The number of promoted electrons in sulfine from density matrices under an energy cap

Sulfine, H₂CSO, has a symmetric H₂C–S unit in the yz plane, with z pointing from C to S, and O turned about z by τ from the +y side. It has C–H = 1.09 Å, C–S = 1.62 Å, S–O = 1.50 Å, ∠HCS = 119°, ∠CSO = 114° and τ = 0°. Ĥ is the Coulomb Hamiltonian of 8 electrons (24 more are frozen) in 8 orbitals: 2a″² 12a′² 13a′² 3a″² of Hartree–Fock (RHF) in cc-pVDZ, and the lowest 4 of the 5 virtual combinations closest to the STO-3G space. Its rounded integrals define a finite-basis problem, not the continuum one. Energies are in mEh, with totals counted from E(RHF) = −511.333 Eh. The Fock levels are 2a″ −560 (47% on S), 12a′ −534 (51% on O), 13a′ −422 (62% on O), 3a″ −370 (45% on C), 4a″ 132 (47% on C), 14a′ 439 (42% on S), 15a′ 495 (41% on S) and 16a′ 583 (47% on C). Percentages are uncertified weights of orbitals on sets of like atoms and, below, of vectors in excitations i → a of the RHF determinant (only the largest are listed).

ψ is the lowest of 900 ¹A′ states (in Cs), and A is the number of promoted electrons, the total occupation of the orbitals that RHF leaves empty. Operators are projected on these states. Enclose ⟨A⟩ in ψ by semidefinite programs over the 583 elements of the one- and two-electron density matrices, given the electron number N, the spin S and an upper bound U on the energy. Bounds are rounded outwards. Widths are taken from the printed bounds; other table entries, intermediate steps and diagnostics use unrounded values.

The one-electron matrix of A has the rounded eigenvalues 0 (×4), 1 (×4). Filling the unrounded ones from either end with 4 pairs gives A₋ = 0 ≤ A ≤ A₊ = 8. Every state has ⟨O†O⟩ ≥ 0 for O ~ aa (D), a†a† (Q) and a†a (G), and ⟨O†O + OO†⟩ ≥ 0 for aaa (T1) and a†aa (T2). For O ~ a†a that keep its spin and spatial symmetry, the eigenstate ψ also obeys 13 Brillouin equations ⟨[Ĥ, O]⟩ = 0 (B) and, being the lowest, stability, ⟨[O†, [Ĥ, O]]⟩ ≥ 0 (St). So ⟨A⟩ lies between the extremes of A over all density matrices that pass these tests and have ⟨Ĥ⟩ ≤ U; no gap is needed. With U = −54.55, from full CI, verified dual solutions give these intervals, whose widths are in units of 0.132, the distance from RHF's 0 to the uncertified true 0.132:
conditions | largest block | seconds | energy ≥ | ⟨A⟩ | width
D and occupations ≤ 2 | 21 | 0.89 | −2601 | [A₋, 5.57] | 42
DQ | 21 | 1.3 | −234 | [0.00, 2.33] | 18
DQG | 34 | 3.1 | −59.0 | [0.07, 0.25] | 1.4
DQG + B | 34 | 3.4 | −59.0 | [0.07, 0.24] | 1.3
DQG + T1 + T2 | 260 | 110 | −54.74 | [0.116, 0.150] | 0.26
DQG + T1 + T2 + B | 260 | 110 | −54.74 | [0.117, 0.150] | 0.25

B removes 5.6% of the DQG width. It cannot raise the energy bound, since the relaxed set is closed under orbital rotations. T1 and T2 take the distance from that bound to U from 4.45 to 0.19, for which a square-root law predicts a width of 0.18×√(0.19/4.45) ≈ 0.037; it is 0.034. Keeping occupations between 0 and 2, DQG + B gives [0.06, 0.29] without D, [0.05, 0.40] without Q and [0.00, 2.32] without G.

On states of this N and S, with the squares O†O sorted by O's spin, the DQG certificates read, with rounded multipliers, A − 0.07 ⪰ 0.00661(U − Ĥ) + squares, whose mean in ψ includes 56% from singlet G, 17% from triplet G and 12% from singlet Q; and 0.25 − A ⪰ 0.0125(U − Ĥ) + squares, whose mean in ψ includes 53% from singlet G, 20% from singlet Q and 12% from triplet G. DQG's extreme one-electron density matrices (uncertified) differ most in:
element | of A | at the minimum | in ψ | at the maximum
4a″ | 1 | 0.051 | 0.104 | 0.193
3a″ | 0 | 1.959 | 1.914 | 1.836
2a″–4a″ | 0 | 0.039 | 0.067 | 0.103
3a″–4a″ | 0 | 0.029 | 0.042 | 0.065
The minimum has |⟨[Ĥ, O]⟩| = 12 for the rotation of 2a″ into 4a″, and a violated doublet T2 condition, led by a†(3a″) a(2a″) a(4a″). The maximum has |⟨[Ĥ, O]⟩| = 17 for the rotation of 2a″ into 4a″, and a violated doublet T2 condition, led by a†(2a″) a(4a″) a(3a″).

Looser caps give these intervals, beside the extremes over genuine states under the same cap:
cap U | all ¹A′ states (uncertified) | DQG | DQG + B | DQG + B + St
none | – | [A₋, A₊] | [A₋, 6.44] | [A₋, 5.00]
0 (RHF) | [0.00, 0.58] | [A₋, 0.63] | [A₋, 0.62] | [A₋, 0.62]
−51.6 (CISD) | [0.07, 0.21] | [0.05, 0.28] | [0.05, 0.28] | [0.05, 0.28]
−54.55 (full CI) | [0.1286, 0.1352] | [0.07, 0.25] | [0.07, 0.24] | [0.07, 0.24]

With no cap, B and St leave 62% of DQG's interval, and B alone 80%. Every other configuration has A ≥ 1, so the RHF determinant has a weight of at least 0.850 in ψ.